Sums of squares for a spin-½ chain with XIZ, ZIX, XXZ, ZXX and XX terms

Each site n ∈ ℤ has a spin ½, with Pauli matrices Xₙ, Yₙ, Zₙ, and

H = Σₙ [XₙZₙ₊₂ + ZₙXₙ₊₂ + 0.75 (XₙXₙ₊₁Zₙ₊₂ + ZₙXₙ₊₁Xₙ₊₂) − 0.25 XₙXₙ₊₁].

Bound the ground-state energy per site, e, by writing H as a constant plus squares.

Bounds are rounded outwards (lower ones down, upper ones up). Gaps come from the printed numbers.

Term by term, e ≥ −3.75. Anticommuting terms do better, with a term shared among its translates where that helps: (X₁Z₃ + 0.375X₂X₃Z₄ + 0.375X₃X₄Z₅)² = 1.28125 and (0.75Z₁X₂X₃ − 0.25X₁X₂ + Z₂X₄)² = 1.625, so e ≥ −√1.28125 − √1.625 ≥ −2.407.

A square A†A has a nonnegative mean, and a Pauli string's lies in [−1, 1]. Write ≃ for equality once summed over translates.
A = 12 − 4X₃ + 7X₁Z₃ + 3Y₁Y₃ + 6X₃Z₅ + 4X₁X₂Z₃ has A†A = 270 + 56X₂ − 96X₃ − 48Z₅ + 168X₁Z₃ + 72Y₁Y₃ + 42Z₁X₃ + 144X₃Z₅ + 96X₁X₂Z₃ + 24Z₁X₂X₃ ≃ 270 − 40X₁ − 48Z₁ + 312X₁Z₃ + 72Y₁Y₃ + 42Z₁X₃ + 96X₁X₂Z₃ + 24Z₁X₂X₃.
B = 7 + Z₃ − X₂X₃ − 2Y₁Y₃ + 4Z₃X₅ + 2X₂X₃Z₄ + 3Z₂X₃X₄ has B†B = 84 + 14Z₃ − 4Z₄ + 8X₅ − 14X₂X₃ − 28Y₁Y₃ + 12Y₂Y₄ + 56Z₃X₅ + 28X₂X₃Z₄ + 42Z₂X₃X₄ ≃ 84 + 8X₁ + 10Z₁ − 14X₁X₂ − 16Y₁Y₃ + 56Z₁X₃ + 28X₁X₂Z₃ + 42Z₁X₂X₃.
The summand of H is then ≃ 0.00321 A†A + 0.0155 B†B − 2.1687 + 0.0044 X₁ − 0.00092 Z₁ − 0.033 X₁X₂ − 0.00152 X₁Z₃ + 0.01688 Y₁Y₃ − 0.00282 Z₁X₃ + 0.00784 X₁X₂Z₃ + 0.02196 Z₁X₂X₃, so e ≥ −2.25804, after subtracting the sizes of the leftover strings.

Matrix-product states of bond dimension χ give e ≤ −1.834 (χ = 2), −1.971 (χ = 4) and −1.973 (χ = 8 to 32). From its unrounded means, the best has ⟨A†A⟩ = 26.2 and ⟨B†B⟩ = 8.27. With their weights these contribute 0.084 + 0.128 = 0.212 to its excess of about 0.285 over −2.25804, and the leftover strings the rest. The best product state found has −1.699, which puts the correlation energy at about 0.274. Gaps to −1.973 below are fractions of that.

A semidefinite program finds the best squares built from all strings, of limited length, in a window of sites, with leftover terms of H bounded by their size:

most factors | most sites spanned | window | strings | e ≥ | gap | time
1 | 1 | 4 | 13 | −3.631 | 605% | 0.01 s
1 | 1 | 12 | 37 | −3.631 | 605% | 0.02 s
2 | 2 | 4 | 40 | −2.468 | 181% | 0.02 s
2 | 2 | 10 | 112 | −2.391 | 153% | 0.3 s
2 | 3 | 6 | 100 | −2.042 | 25% | 0.2 s
3 | 3 | 4 | 112 | −2.468 | 181% | 0.1 s
3 | 3 | 6 | 208 | −2.025 | 19% | 2 s
2 | 3 | 10 | 184 | −2.000 | 9.9% | 3 s

So −2.000 ≤ e ≤ −1.973. The lower bound comes from the row (2, 3, 10), by a separate certificate that is not printed. The row (2, 3, 6) falls from −2.042 to −2.084 when the squares may not use Xₙ anywhere, −2.068 without Zₙ, −2.055 without XₙXₙ₊₁, −2.054 without Yₙ, −2.049 without ZₙXₙ₊₁, −2.049 without XₙZₙ₊₁, −2.047 without XₙYₙ₊₂ and −2.047 without YₙXₙ₊₂. Other strings, which it uses no more than these, were not tested.

uncertified mean | best row's optimum | trial state
XₙZₙ₊₂ | −0.600 | −0.591
ZₙXₙ₊₂ | −0.600 | −0.591
XₙXₙ₊₁Zₙ₊₂ | −0.469 | −0.453
ZₙXₙ₊₁Xₙ₊₂ | −0.469 | −0.453
XₙXₙ₊₁ | 0.389 | 0.448
Xₙ | 0.624 | 0.675
Zₙ | −0.507 | −0.550
YₙYₙ₊₂ | 0.311 | 0.285